Proving the ground-state spin of a dimer of σ-, π- and δ-bonded ions with 10 electrons as the crystal field varies

The cluster has eight orbitals and 10 electrons, with model parameters in eV:
- ions A and B: orbitals σ, π, π′ and δ at ε = 0, with σ raised by 0.3; U = 1.5, J = 0.3
Each atom has Σ εᵢnᵢ + U Σ nᵢ↑nᵢ↓, plus Kanamori's (U − 5J/2)nᵢnⱼ − 2J Sᵢ·Sⱼ + J(c†ᵢ↑c†ᵢ↓cⱼ↓cⱼ↑ + h.c.) for each pair of its orbitals. The hopping −t Σσ (c†ᵢσ cⱼσ + h.c.) has t = 1.2 for A(σ)–B(σ); t = 0.6 for A(π)–B(π) and A(π′)–B(π′); t = 0.15 for A(δ)–B(δ).

Let H(λ) be this Hamiltonian with λ eV added to the levels of A(π′) and B(π′). E(S) is the finite model's lowest energy with 10 electrons and total spin S. Which spin is lowest at each point of 0.5 ≤ λ ≤ 3?

Lower bounds are rounded down, intervals where the spin is proved are rounded inwards, and those that contain a crossing outwards. Percentages come from the printed intervals.

Values on a grid prove nothing in between, but each E is a minimum of functions linear in λ, and so is concave. It therefore lies above the chord through any two lower bounds, between their points, and below the straight line ⟨H(λ)⟩ of any one trial state, whose slope is that state's occupation of the raised orbitals. The lower bounds below come from verified Cholesky factorizations (the numbers of multiplets are 1176 for S = 0 and 1512 for S = 1; 10 s in all), and the lines from the lowest state at each point, rounded upwards.

λ | E(0) ≥ | line above E(0) | E(1) ≥ | line above E(1) | other spins ≥
0.5 | 14.6995 | 13.6989 + 2.0015λ | 14.8541 | 13.8519 + 2.0046λ | 15.3758
1.2 | 16.0944 | 13.7307 + 1.9698λ | 16.1564 | 14.9197 + 1.0307λ | 16.7759
1.27 | 16.2317 | 13.755 + 1.9502λ | 16.2284 | 14.9229 + 1.0281λ | 16.8849
1.5 | 16.6307 | 15.0548 + 1.0507λ | 16.4641 | 14.9319 + 1.0216λ | 17.1214
1.73 | 16.7083 | 16.5263 + 0.1053λ | 16.6985 | 14.9391 + 1.0171λ | 17.3563
1.8 | 16.7148 | 16.5687 + 0.0813λ | 16.7696 | 14.941 + 1.016λ | 17.4276
3 | 16.7588 | 16.6998 + 0.0198λ | 17.3197 | 17.2676 + 0.0175λ | 18.6410

The lines above E(0) from λ = 1.8 and 3 meet at λ ≈ 2.1317, at a height of 16.7420. The nearest rival chord, under E(1), is at 16.9217 there and clears both ends too, so S = 0 on that whole interval. Between λ = 1.2 and 1.27, the chord under E(1) minus the line 13.7307 + 1.9698λ above E(0) goes from 0.06194 to −0.003946, which gives S = 0 from 1.2 up to 1.265. Between λ = 1.27 and 1.2, the chord under E(0) minus the line 14.9229 + 1.0281λ above E(1) goes from 0.003113 to −0.06222, which gives S = 1 from 1.27 down to 1.26667. The points were chosen one at a time, each near the middle of a long stretch that was still open. Using every interval's chords and the lines from its two ends, they decide this much:

point added | proved | share of the range left open
0.5 and 3 | S = 0 on (0.5, 0.65) and (2.43, 3) | 71%
1.5 | S = 0 on (0.5, 0.89) and (1.99, 3); S = 1 on (1.32, 1.67) | 30%
1.2 | S = 0 on (0.5, 1.26) and (1.99, 3); S = 1 on (1.29, 1.67) | 14%
1.8 | S = 0 on (0.5, 1.265) and (1.742, 3); S = 1 on (1.283, 1.725) | 1.4%
1.73 | S = 0 on (0.5, 1.265) and (1.741, 3); S = 1 on (1.283, 1.74) | 0.76%
1.27 | S = 0 on (0.5, 1.26636) and (1.74095, 3); S = 1 on (1.26667, 1.74042) | 0.034%

The singlet and the triplet cross somewhere in 1.26636 ≤ λ ≤ 1.26667. At λ = 1.27 their lines' slopes are 1.9502 and 1.0281, so raising λ favours the triplet. The triplet and the singlet cross somewhere in 1.74042 ≤ λ ≤ 1.74095. At λ = 1.73 their lines' slopes are 1.0171 and 0.1053, so raising λ favours the singlet.